Ground-space overlaps and the gap of a qutrit chain with a matrix-product ground state

On an infinite chain with the states |0⟩, |1⟩, |2⟩, Ω has amplitudes ⋯A(s₁)A(s₂)⋯, where
A(0) = [[1,1], [2,1]]
A(1) = [[2,−1], [1,−1]]
A(2) = [[1,−1], [−1,2]]
In H = Σhᵢ, each h projects 2 adjacent sites on the kernel of their density matrix in Ω. Bound the bulk gap Δ.

All bounds are rounded outwards (lower ones down, upper ones up). Percentages come from the printed bounds.

The entries of A(s₁)A(s₂) give the 2-site states that occur in Ω:
(1,1): 3|00⟩ + 3|01⟩ + 3|11⟩ + 3|12⟩ − |20⟩ + |21⟩ + 2|22⟩
(1,2): 2|00⟩ − 2|01⟩ + |02⟩ + |10⟩ − |11⟩ − 4|12⟩ − 3|22⟩
(2,1): 4|00⟩ + 5|01⟩ + |02⟩ − |10⟩ + |11⟩ + 2|12⟩ + 3|20⟩ − 3|22⟩
(2,2): 3|00⟩ − 3|01⟩ − 3|12⟩ + |20⟩ − |21⟩ + 5|22⟩
They span 4 of 9 dimensions. Products of length 2 span all 2×2 matrices and 3 sites have exactly 4 zero-energy states. So on any longer stretch those differ only by their end indices, and Ω is the infinite chain's only one.

Lower bounds. Let εₘ be the least nonzero level of m consecutive terms with open ends. Terms more than 1 apart commute, so their products are ≥ 0, and ‖h‖ ≤ 1. Squaring the block and adding its translates, as Knabe did, then gives Δ ≥ (mεₘ − 1)/(m − 1), which no length below makes positive. Gosset and Mozgunov's weights j(m + 1 − j) on the terms give (35/32)(ε₅ − 1/7) at m = 5. A semidefinite program also finds a γ for which H² − γH splits into positive m-term pieces and positive distant products, so Δ ≥ γ.
m | largest matrix | εₘ ≥ | Gosset–Mozgunov | unknowns in the program | γ | seconds
2 | 27 | 0.2815 | none | 15 | fails (≈ −0.028) | <0.01
3 | 81 | 0.2147 | none | 276 | 0.164 | 0.09
4 | 243 | 0.1900 | none | 3003 | 0.1827 | 8
5 | 729 | 0.1830 | 0.0439 | – | not run | 0.4

The transfer map E(X) = ΣA(s)XA(s)ᵀ is [[6,−2,−2,3], [3,1,2,0], [3,2,1,0], [6,−1,−1,6]] on X₁₁,X₁₂,X₂₁,X₂₂. From (x + 1)(x − 9)(x² − 6x + 12) = 0 its top eigenvalue is λ = 9, with left eigenvector L = [[2,−1], [−1,2]] and right R = [[6,3], [3,10]]. The next in modulus is 3.46e^(±0.17πi), so the correlation length is 1.05.

Inner products of n-site ground states are entries of Eⁿ:
E²: [[42,−21,−21,36], [27,−1,−2,9], [27,−2,−1,9], [66,−21,−21,54]]
E³: [[342,−183,−183,342], [207,−68,−67,135], [207,−67,−68,135], [594,−249,−249,522]]
E⁴: [[3006,−1575,−1575,3078], [1647,−751,−752,1431], [1647,−752,−751,1431], [5202,−2457,−2457,4914]]
E⁵: [[27054,−13815,−13815,27486], [13959,−6980,−6979,13527], [13959,−6979,−6980,13527], [45954,−22689,−22689,45090]]
They fix δ = ‖G_XY G_YZ − G_XYZ‖, where G projects on the zero-energy states of adjacent stretches X, Y, Z. Following Fannes, Nachtergaele and Werner, cover the chain by blocks XY of m terms, s = |X| = |Z| sites apart. Each is at least εₘ(1 − G), and those projectors add up to an operator with gap at least 1 − 2δ. Averaging over the s placements gives Δ ≥ (s/m)εₘ(1 − 2δ):
2+1+2 sites: δ ≤ 0.702, no bound
2+2+2 sites: δ ≤ 0.316, Δ ≥ (2/3)·0.2147·0.368 ≥ 0.0526
3+2+3 sites: δ ≤ 0.307, Δ ≥ (3/4)·0.1900·0.386 ≥ 0.0550
3+3+3 sites: δ ≤ 0.129, Δ ≥ (3/5)·0.1830·0.742 ≥ 0.0814
Nachtergaele's martingale method instead sorts an excitation by the leftmost site Z at which it leaves the ground space. If YZ has n sites and m terms, X is infinite and δ√n < 1, then Δ ≥ εₘ(1 − δ√n)²/m:
∞+2+1 sites: δ ≤ 0.311, δ√3 ≤ 0.539, Δ ≥ 0.2815·0.461²/2 ≥ 0.0299
∞+3+1 sites: δ ≤ 0.133, δ√4 ≤ 0.266, Δ ≥ 0.2147·0.734²/3 ≥ 0.0385
∞+4+1 sites: δ ≤ 0.0468, δ√5 ≤ 0.105, Δ ≥ 0.1900·0.895²/4 ≥ 0.0380
∞+5+1 sites: δ ≤ 0.0137, δ√6 ≤ 0.034, Δ ≥ 0.1830·0.966²/5 ≥ 0.0341

One site has density matrix [[74,−2,10], [−2,38,−1], [10,−1,122]]/234. A single mode Σₓe^(ikx)(Oₓ − ⟨O⟩)Ω is orthogonal to Ω, so Δ is at most its energy f/S, where f and S are the Fourier sums over all x of ⟨O₀†HOₓ⟩ and of the connected Cₓ = ⟨O₀†Oₓ⟩. Cₓ and S come from unrounded values:
O | ⟨O⟩ | C₀, C₁, C₂ | f | k | S | Δ ≤
|0⟩⟨0| | 37/117 | 0.216, 16/169, 0.0331 | 0.1385 + 0.02508 cos k | 0 | 0.4846 | 0.338
|0⟩⟨1| | −1/117 | 0.162, −161/9126, 0.00241 | 0.184 − 0.0322 cos k | π | 0.205 | 1.06
|0⟩⟨2| | 5/117 | 0.520, 83/9126, 0.00888 | 0.663 + 0.00555 cos k | 0 | 0.547 | 1.23
|1⟩⟨0| | −1/117 | 0.316, −161/9126, 0.00241 | 0.463 − 0.0398 cos k | π | 0.359 | 1.41
|1⟩⟨1| | 19/117 | 0.136, 40/4563, −0.00727 | 0.1654 − 0.03115 cos k | π/3 | 0.1656 | 0.905
|1⟩⟨2| | −1/234 | 0.521, 25/2028, 0.00499 | 0.752 + 0.00877 cos k | 0 | 0.542 | 1.41
|2⟩⟨0| | 5/117 | 0.314, 83/9126, 0.00888 | 0.405 + 3.26×10⁻⁶ cos k | 0 | 0.341 | 1.19
|2⟩⟨1| | −1/234 | 0.162, 25/2028, 0.00499 | 0.180 + 0.0113 cos k | 0 | 0.183 | 1.05
|2⟩⟨2| | 61/117 | 0.250, 584/4563, 0.0410 | 0.141 + 0.0469 cos k | 0 | 0.597 | 0.315
Optimizing a plane wave of one tensor that replaces the A's on 1, 2, 3, 4, 5 sites (8, 24, 72, 216, 648 parameters, 2 s) gives Δ ≤ 0.1915, 0.1879, 0.1874, 0.1873, 0.1873 at k = 0, π/24, π/24, π/24, π/24.

So 0.1827 ≤ Δ ≤ 0.1873, a width of 2.5% of the upper bound. Overlapping blocks reach 43% of the upper bound, and the martingale method 21%.